Local-energy lower bounds in the triplet M = 0⁻ sector of charges −1, −1, +3 with masses 1, 1, 1 in a plane

Particles 1, 2 and 3 have charges −1, −1, +3 and masses 1, 1, 1, and move in a continuous plane, with 1/r potentials. The first two are identical, with spin ½. With ħ = 1,
H = p₁²/2 + p₂²/2 + p₃²/2 − 3/r₁ − 3/r₂ + 1/r₁₂,
where r₁ and r₂ are measured from particle 3 and p₃ = −p₁ − p₂.
The triplet M = 0⁻ sector has angular momentum 0, odd parity under reflection and antisymmetry in the positions of 1 and 2. It has no s orbitals, so its continuum starts at E∞ = −1, the 2p energy of the pair (1, 3), whose reduced mass is 0.5. Bound the bottom E₁ of its spectrum from below without knowing any higher level, with gaps relative to the binding energy B = E∞ − E₁.

Bounds and the final range are rounded outwards (lower ends down, upper ends up). Gaps come from the printed numbers.

Barta's inequality. Every function of the sector is A times a function of r₁, r₂, r₁₂, with A = x₁y₂ − y₁x₂. Take φ = N exp(−S) with N = A, which needn't be normalizable. Writing ψ = φf gives ⟨H⟩ = ∫ |φ|² Σᵢ|∇ᵢf|²/(2mᵢ) + ⟨Hφ/φ⟩, so E₁ is at least the infimum of the local energy Hφ/φ = V + Σᵢ(ΔᵢS − |∇ᵢS|² + 2∇ᵢS·∇ᵢN/N)/(2mᵢ), as the kinetic energy annihilates N. The poles of the potential V cancel if S's slope in each distance is exactly that pair's reduced mass times its attraction, divided by ½ (in a plane) plus the order of N's zero where that pair meets, here 0.5 × 3/1.5 and −0.5 × 1/1.5. That gives S₀ = r₁ + r₂ − (1/3)r₁₂ and, with θᵢ the angle at particle i,
Hφ/φ = −19/9 + (1/3) cos θ₁ + (1/3) cos θ₂ − cos θ₃.
This is least on a straight line, since a stationary triangle would need all three cosines' coefficients to share a strict sign. With particle 1, 2 or 3 in the middle it is −28/9, −28/9 or −4/9, so E₁ ≥ −28/9. Dropping the repulsion and p₃² gives −4, which is worse. From above, 154 Hylleraas terms give E₁ ≤ −1.64843, which sets the scale B ≈ 0.6484.

Cubic corrections. Take S = S₀ + P/(ℓ² + r₁² + r₂²) with ℓ = 3, where the cubic P leaves those slopes unchanged wherever two particles meet. Hφ/φ is concave in P, so the best P solves a convex problem. Its terms were dropped one at a time, always the one least missed on a sample of triangles. The table admits them in the reverse order, and gives the best bound so far:
term added | E₁ ≥ | gap/B
r₁₂² | −28/9 | 2.3
(r₁³ + r₂³) | −2.48 | 1.3
(r₁ + r₂)(r₁r₂ − r₁₂²) | −2.311 | 1.0
[r₁r₂(r₁ + r₂ − r₁₂) + r₁₂(r₁² + r₂²)/2] | −2.279 | 0.97
r₁₂³ | −2.028 | 0.59
(r₁² + r₂²) | −1.964 | 0.49
With all the terms, ℓ = 1 gives −2.103, ℓ = 7 gives −2.113 and ℓ = 20 gives −2.568.

Certificates. Clearing denominators turns Hφ/φ − E into a polynomial of degree 11, and its Bernstein coefficients are checked to be nonnegative on boxes of size and shape that cover all triangles, however large. With P's coefficients rounded, which can cost a little,
P = 1.4r₁₂² − 0.44(r₁³ + r₂³) proves E₁ ≥ −2.482;
P = 1.3r₁₂² − 0.26(r₁³ + r₂³) − 0.094(r₁ + r₂)(r₁r₂ − r₁₂²) + 0.054[r₁r₂(r₁ + r₂ − r₁₂) + r₁₂(r₁² + r₂²)/2] proves E₁ ≥ −2.286;
P = 0.596(r₁² + r₂²) + 1.24r₁₂² − 0.513(r₁³ + r₂³) − 0.233r₁₂³ − 0.367(r₁ + r₂)(r₁r₂ − r₁₂²) + 0.451[r₁r₂(r₁ + r₂ − r₁₂) + r₁₂(r₁² + r₂²)/2] proves E₁ ≥ −1.966. On a few triangles, the local energy of S₀ compares as follows with that for the last P, whose three parts use the unrounded slopes:
r₁, r₂, r₁₂ | Hφ/φ for S₀ | S's three slopes | V | terms linear in S | quadratic term | Hφ/φ
1, 2, 1 | −3.11 | 1.00, 0.795, −0.0327 | −3.50 | 4.10 | −2.45 | −1.85
1, 5, 6 | −0.44 | 1.06, 0.387, 0.231 | −3.43 | 3.49 | −1.26 | −1.20
2, 3, 4 | −1.34 | 0.866, 0.602, 0.287 | −2.250 | 1.762 | −1.387 | −1.875
2, 10, 10 | −1.85 | 1.06, 0.356, 0.175 | −1.70 | 1.74 | −1.41 | −1.37
3, 4, 5 | −1.64 | 0.780, 0.540, 0.280 | −1.55 | 1.10 | −1.23 | −1.68
6, 8, 10 | −1.64 | 0.777, 0.494, 0.204 | −0.78 | 0.50 | −1.06 | −1.34

What holds the cubic bound down at ℓ = 3. The dual optimum (uncertified) is a distribution over the triangles where Hφ/φ is least, here with r₁ ≤ r₂. Each row merges nearby triangles and shows the heaviest:
weight | r₁, r₂, r₁₂
56% | 2.10, 2.10, 3.33
19% | 1.12, 1.12, ≈ 0 (flat)
10% | infinitely large, as 1.00 : 1.00 : ≈ 0 (flat)
8% | ≈ 0, 1.93, 1.93 (flat)
7% | infinitely large, as ≈ 0 : 1.00 : 1.00 (flat)
< 1% | all others

Higher degrees. Take S = S₀ + P/(ℓ² + r₁² + r₂²)ⁿ, with P of degree 2n + 1 and ℓ from a coarse scan:
n | coefficients | ℓ | E₁ ≥ | gap/B | seconds
1 | 6 | 3 | −1.964 | 0.49 | 0.4
2 | 23 | 2 | −1.6893 | 0.063 | 2
3 | 55 | 2 | −1.65464 | 0.0096 | 7
4 | 106 | 2 | −1.64946 | 0.0016 | 30
So −1.64946 ≤ E₁ ≤ −1.64843. The binding energy lies between 0.64843 and 0.64946.